From DQG towards DQG+T1+T2, one inequality at a time: XeC⁺, (9e, 7o)

The bond length is set to 2.19 Å. H is the Coulomb Hamiltonian of 9 electrons in the 7 natural orbitals of a ²B₂ CASSCF/def2-SVP (core potential on Xe) solution, with 11 inner orbitals (6 a₁, 1 a₂, 2 b₁, 2 b₂) kept full. This finite model is defined by its integrals in double precision, and its lower bounds say nothing about the continuum.

Orbitals (C2v labels; main atomic weights):
1 (b₂), 2 (b₁): Xe 5pπ
3 (a₁): σ; Xe 5p 50%, C 2s 35%
4 (a₁): σ*; C 2s 61%, Xe 5p 19%
5 (b₂), 6 (b₁): C 2pπ
7 (a₁): σ*; C 2p 65%, Xe 5p 27%

The determinant Φ with occupations |2222100⟩ and unpaired spins up lies at −365.5769 hartree. E is H's lowest doublet eigenvalue, in millihartree (mEh) from there, and −E will be called the correlation energy. Starting from the DQG lower bound, how much does each short violated inequality of type T1 or T2 buy?

Energy bounds are rounded outwards (lower ones down, upper ones up). The gaps and percentages that follow come from the printed numbers.

⟨H⟩ is linear in the one- and two-electron density matrices (the moments), so its minimum under conditions that every state obeys is a lower bound, here certified in interval arithmetic. The minimizing moments are called the optimum. With annihilators a, occupations n = a†a and their total N, ⟨B†B⟩ ≥ 0 for any linear combination B of monomials aa (D), a†a† (Q) or a†a (G). For aaa (T1) or a†aa (T2), the three-electron terms cancel in ⟨B†B + BB†⟩ ≥ 0. With S_z = S = 1/2, the sum rules are ⟨X(N↑ − 5)⟩ = ⟨X(N↓ − 4)⟩ = ⟨XS₊⟩ = 0 for X = 1 or a†a.

Full CI (124 ²B₂ functions) gives a state Ψ with the leading weights |2222100⟩ 0.930, |2220120⟩ 0.022, |2220102⟩ 0.017, |2211120⟩ 0.0070, |2202102⟩ 0.0051, |2121111⟩ 0.0041 and occupations 1.997, 1.990, 1.969, 1.904, 1.003, 0.071, 0.066. Ψ proves E ≤ −54.7567 and is numerically exact, so a lower bound's gap to that is its own slack. DQG gives E ≥ −58.33, a gap of 6.5% of the correlation energy, and DQG+T1+T2 gives E ≥ −54.8109 (0.099%, in 3.5 s). Each step below finds a few monomials that expose a violation in the last optimum, imposes the condition on all their combinations (a small block of its matrix), and minimizes again. Progress is given as a share of the way from DQG to DQG+T1+T2. Moments are uncertified, and those of the DQG optimum include the occupations 1.996, 1.986, 1.964, 1.893, 1.000, 0.089, 0.072.

Step 1. The optimum violates T2 on orbitals 3 [σ], 4 [σ*], 5 [C 2pπ] and 7 [σ*]. Take B₁ = a†₅↑a₇↓a₄↓ and B₂ = a†₅↑a₇↓a₃↓ (braces are anticommutators).
rounded mean of | Ψ | DQG
{B₁†, B₁} = n₄↓(1−n₅↑)n₇↓ + (1−n₄↓)n₅↑(1−n₇↓) = n₅↑ − n₄↓n₅↑ + n₄↓n₇↓ − n₅↑n₇↓ | 0.0250 | 0.0237
{B₂†, B₂} = n₃↓(1−n₅↑)n₇↓ + (1−n₃↓)n₅↑(1−n₇↓) | 0.0049 | 0.0013
{B₁†, B₂} = [(1−n₅↑)n₇↓ − n₅↑(1−n₇↓)]a†₄↓a₃↓ = −(n₅↑ − n₇↓)a†₄↓a₃↓ | −0.0109 | −0.0107
In the last column the cross term's size exceeds the Cauchy–Schwarz limit √(0.0237×0.0013) = 0.0056. For B = B₁ + 2B₂, ⟨B†B + BB†⟩ = 0.0237 + 4×0.0013 − 4×0.0107 = −0.0139, against 0.0010 in Ψ. Then E ≥ −58.27, up by 0.06, and 1.7% of the way.

Step 2. The optimum violates T1 on orbitals 3 [σ], 4 [σ*], 6 [C 2pπ] and 7 [σ*]. Take B₁ = a₆↓a₆↑a₃↓, B₂ = a₇↓a₇↑a₄↓ and B₃ = a₆↓a₆↑a₄↓, with {B₁†, B₂} = 0.
rounded mean of | Ψ | after step 1
{B₁†, B₁} = n₃↓n₆↑n₆↓ + (1−n₃↓)(1−n₆↑)(1−n₆↓) = 1 − n₃↓ − n₆↑ − n₆↓ + n₃↓n₆↑ + n₃↓n₆↓ + n₆↑n₆↓ | 0.0343 | 0.0350
{B₂†, B₂} = n₄↓n₇↑n₇↓ + (1−n₄↓)(1−n₇↑)(1−n₇↓) | 0.0320 | 0.0308
{B₃†, B₃} = n₄↓n₆↑n₆↓ + (1−n₄↓)(1−n₆↑)(1−n₆↓) | 0.0247 | 0.0183
{B₁†, B₃} = [n₆↑n₆↓ − (1−n₆↑)(1−n₆↓)]a†₃↓a₄↓ = −(1 − n₆↑ − n₆↓)a†₃↓a₄↓ | 0.0193 | 0.0195
{B₂†, B₃} = [n₄↓ + (1−n₄↓)]a†₇↑a†₇↓a₆↓a₆↑ = a†₇↑a†₇↓a₆↓a₆↑ | 0.0174 | 0.0211
For B = B₁ + B₂ − 2B₃, the last column gives ⟨B†B + BB†⟩ = 0.0350 + 0.0308 + 4×0.0183 − 4×0.0195 − 4×0.0211 = −0.0234, against 0.0183 in Ψ. Then E ≥ −58.18, up by 0.09, and 4.3% of the way.

Step 3. The optimum violates T1 on orbitals 3 [σ] and 4, 7 [σ*]. For B = a₇↓a₄↓a₃↓, {B†, B} = n₃↓n₄↓n₇↓ + (1−n₃↓)(1−n₄↓)(1−n₇↓) = 1 − n₃↓ − n₄↓ − n₇↓ + n₃↓n₄↓ + n₃↓n₇↓ + n₄↓n₇↓ has the rounded mean 0.000 in Ψ, but −0.002 in that optimum. Then E ≥ −58.13, up by 0.05, and 5.7% of the way.

Step 4. The optimum violates T1 on orbitals 3 [σ] and 4, 7 [σ*]. Take B₁ = a₄↓a₄↑a₃↓, B₂ = a₇↓a₇↑a₄↓ and B₃ = a₇↓a₇↑a₃↓.
rounded mean of | Ψ | after step 3
{B₁†, B₁} = n₃↓n₄↑n₄↓ + (1−n₃↓)(1−n₄↑)(1−n₄↓) = 1 − n₃↓ − n₄↑ − n₄↓ + n₃↓n₄↑ + n₃↓n₄↓ + n₄↑n₄↓ | 0.9346 | 0.9351
{B₂†, B₂} = n₄↓n₇↑n₇↓ + (1−n₄↓)(1−n₇↑)(1−n₇↓) | 0.0320 | 0.0327
{B₃†, B₃} = n₃↓n₇↑n₇↓ + (1−n₃↓)(1−n₇↑)(1−n₇↓) | 0.0242 | 0.0216
{B₁†, B₂} = [n₄↓ + (1−n₄↓)]a†₃↓a†₄↑a₇↓a₇↑ = a†₃↓a†₄↑a₇↓a₇↑ | 0.0328 | 0.0219
{B₁†, B₃} = [n₃↓ + (1−n₃↓)]a†₄↑a†₄↓a₇↓a₇↑ = a†₄↑a†₄↓a₇↓a₇↑ | −0.1262 | −0.1343
{B₂†, B₃} = [n₇↑n₇↓ − (1−n₇↑)(1−n₇↓)]a†₄↓a₃↓ = −(1 − n₇↑ − n₇↓)a†₄↓a₃↓ | −0.0184 | −0.0172
For B = B₁ + 2B₂ + 6B₃, the last column gives ⟨B†B + BB†⟩ = 0.9351 + 4×0.0327 + 36×0.0216 + 4×0.0219 − 12×0.1343 − 24×0.0172 = −0.0933, against 0.1090 in Ψ. Then E ≥ −57.99, up by 0.14, and 9.7% of the way.

Step 5. The optimum violates T2 on orbitals 4 [σ*], 6 [C 2pπ] and 7 [σ*]. Take B₁ = a†₆↑a₇↓a₆↓ and B₂ = a†₇↑a₇↓a₄↓.
rounded mean of | Ψ | after step 4
{B₁†, B₁} = (1−n₆↑)n₆↓n₇↓ + n₆↑(1−n₆↓)(1−n₇↓) = n₆↑ − n₆↑n₆↓ − n₆↑n₇↓ + n₆↓n₇↓ | 0.0044 | 0.0085
{B₂†, B₂} = n₄↓(1−n₇↑)n₇↓ + (1−n₄↓)n₇↑(1−n₇↓) | 0.0025 | 0.0008
{B₁†, B₂} = −[n₇↓ + (1−n₇↓)]a†₆↓a†₇↑a₆↑a₄↓ = −a†₆↓a†₇↑a₆↑a₄↓ | 0.0000 | −0.0047
In the last column the cross term's size exceeds the Cauchy–Schwarz limit √(0.0085×0.0008) = 0.0026. For B = B₁ + 2B₂, ⟨B†B + BB†⟩ = 0.0085 + 4×0.0008 − 4×0.0047 = −0.0071, against 0.0144 in Ψ. Then E ≥ −57.98, up by 0.01, and 9.9% of the way.

Step 6. The optimum violates T1 on orbitals 1 [Xe 5pπ] and 5 [C 2pπ]. For B = a₅↓a₅↑a₁↓, {B†, B} = n₁↓n₅↑n₅↓ + (1−n₁↓)(1−n₅↑)(1−n₅↓) = 1 − n₁↓ − n₅↑ − n₅↓ + n₁↓n₅↑ + n₁↓n₅↓ + n₅↑n₅↓ has the mean 0.0001 in Ψ, but −0.0009 in that optimum. Then E ≥ −57.97, up by 0.01, and 10% of the way.

Step 7. The optimum violates T1 on orbitals 3 [σ], 4 [σ*], 6 [C 2pπ] and 7 [σ*]. Take B₁ = a₇↑a₆↓a₆↑, B₂ = a₇↑a₃↓a₃↑ and B₃ = a₇↑a₄↑a₃↓.
rounded mean of | Ψ | after step 6
{B₁†, B₁} = n₆↑n₆↓n₇↑ + (1−n₆↑)(1−n₆↓)(1−n₇↑) = 1 − n₆↑ − n₆↓ − n₇↑ + n₆↑n₆↓ + n₆↑n₇↑ + n₆↓n₇↑ | 0.9318 | 0.9295
{B₂†, B₂} = n₃↑n₃↓n₇↑ + (1−n₃↑)(1−n₃↓)(1−n₇↑) | 0.0215 | 0.0208
{B₃†, B₃} = n₃↓n₄↑n₇↑ + (1−n₃↓)(1−n₄↑)(1−n₇↑) | 0.0091 | 0.0066
{B₁†, B₂} = [n₇↑ + (1−n₇↑)]a†₆↑a†₆↓a₃↓a₃↑ = a†₆↑a†₆↓a₃↓a₃↑ | −0.0323 | −0.0294
{B₁†, B₃} = [n₇↑ + (1−n₇↑)]a†₆↑a†₆↓a₄↑a₃↓ = a†₆↑a†₆↓a₄↑a₃↓ | −0.0614 | −0.0648
{B₂†, B₃} = −[n₃↓n₇↑ − (1−n₃↓)(1−n₇↑)]a†₃↑a₄↑ = (1 − n₃↓ − n₇↑)a†₃↑a₄↑ | 0.0098 | 0.0113
For B = B₁ − 5B₂ + 12B₃, the last column gives ⟨B†B + BB†⟩ = 0.9295 + 25×0.0208 + 144×0.0066 + 10×0.0294 − 24×0.0648 − 120×0.0113 = −0.2173, against 0.4531 in Ψ. Then E ≥ −57.94, up by 0.03, and 11% of the way.

Step 8. The optimum violates T2 on orbitals 3 [σ], 4 [σ*], 5 [C 2pπ] and 7 [σ*]. Take B₁ = a†₅↑a₇↓a₅↓, B₂ = a†₇↑a₇↓a₃↓ and B₃ = a†₇↑a₇↓a₄↓.
rounded mean of | Ψ | after step 7
{B₁†, B₁} = (1−n₅↑)n₅↓n₇↓ + n₅↑(1−n₅↓)(1−n₇↓) = n₅↑ − n₅↑n₅↓ − n₅↑n₇↓ + n₅↓n₇↓ | 0.9644 | 0.9610
{B₂†, B₂} = n₃↓(1−n₇↑)n₇↓ + (1−n₃↓)n₇↑(1−n₇↓) | 0.0044 | 0.0036
{B₃†, B₃} = n₄↓(1−n₇↑)n₇↓ + (1−n₄↓)n₇↑(1−n₇↓) | 0.0025 | 0.0019
{B₁†, B₂} = −[n₇↓ + (1−n₇↓)]a†₅↓a†₇↑a₅↑a₃↓ = −a†₅↓a†₇↑a₅↑a₃↓ | −0.0412 | −0.0600
{B₁†, B₃} = −[n₇↓ + (1−n₇↓)]a†₅↓a†₇↑a₅↑a₄↓ = −a†₅↓a†₇↑a₅↑a₄↓ | −0.0160 | −0.0107
{B₂†, B₃} = [(1−n₇↑)n₇↓ − n₇↑(1−n₇↓)]a†₃↓a₄↓ = −(n₇↑ − n₇↓)a†₃↓a₄↓ | −0.0015 | −0.0017
For B = B₁ + 10B₂ + 7B₃, the last column gives ⟨B†B + BB†⟩ = 0.9610 + 100×0.0036 + 49×0.0019 − 20×0.0600 − 14×0.0107 − 140×0.0017 = −0.1737, against 0.2689 in Ψ. Then E ≥ −57.89, up by 0.05, and 13% of the way.

Some later steps, taken in the same way:
step | type | the block's lowest eigenvalue | E ≥ | of the way | gap over −E
10 | T1 | −0.00076 | −57.88 | 13% | 5.7%
15 | T2 | −0.00097 | −57.78 | 16% | 5.5%
20 | T1 | −0.00064 | −57.68 | 18% | 5.3%
30 | T2 | −0.00099 | −57.54 | 22% | 5.1%
40 | T1 | −0.00040 | −57.48 | 24% | 5.0%

At step 10, withdrawing the block of step 1, 2, 3, 4, 5, 6, 7 or 8 would cost 0.01, 0.02, 0.02, 0.19, 0.01, 0.01, 0.04 or 0.05 mEh. After step 40, the whole matrices still have an eigenvalue of −0.0034 in T1 and −0.0053 in T2.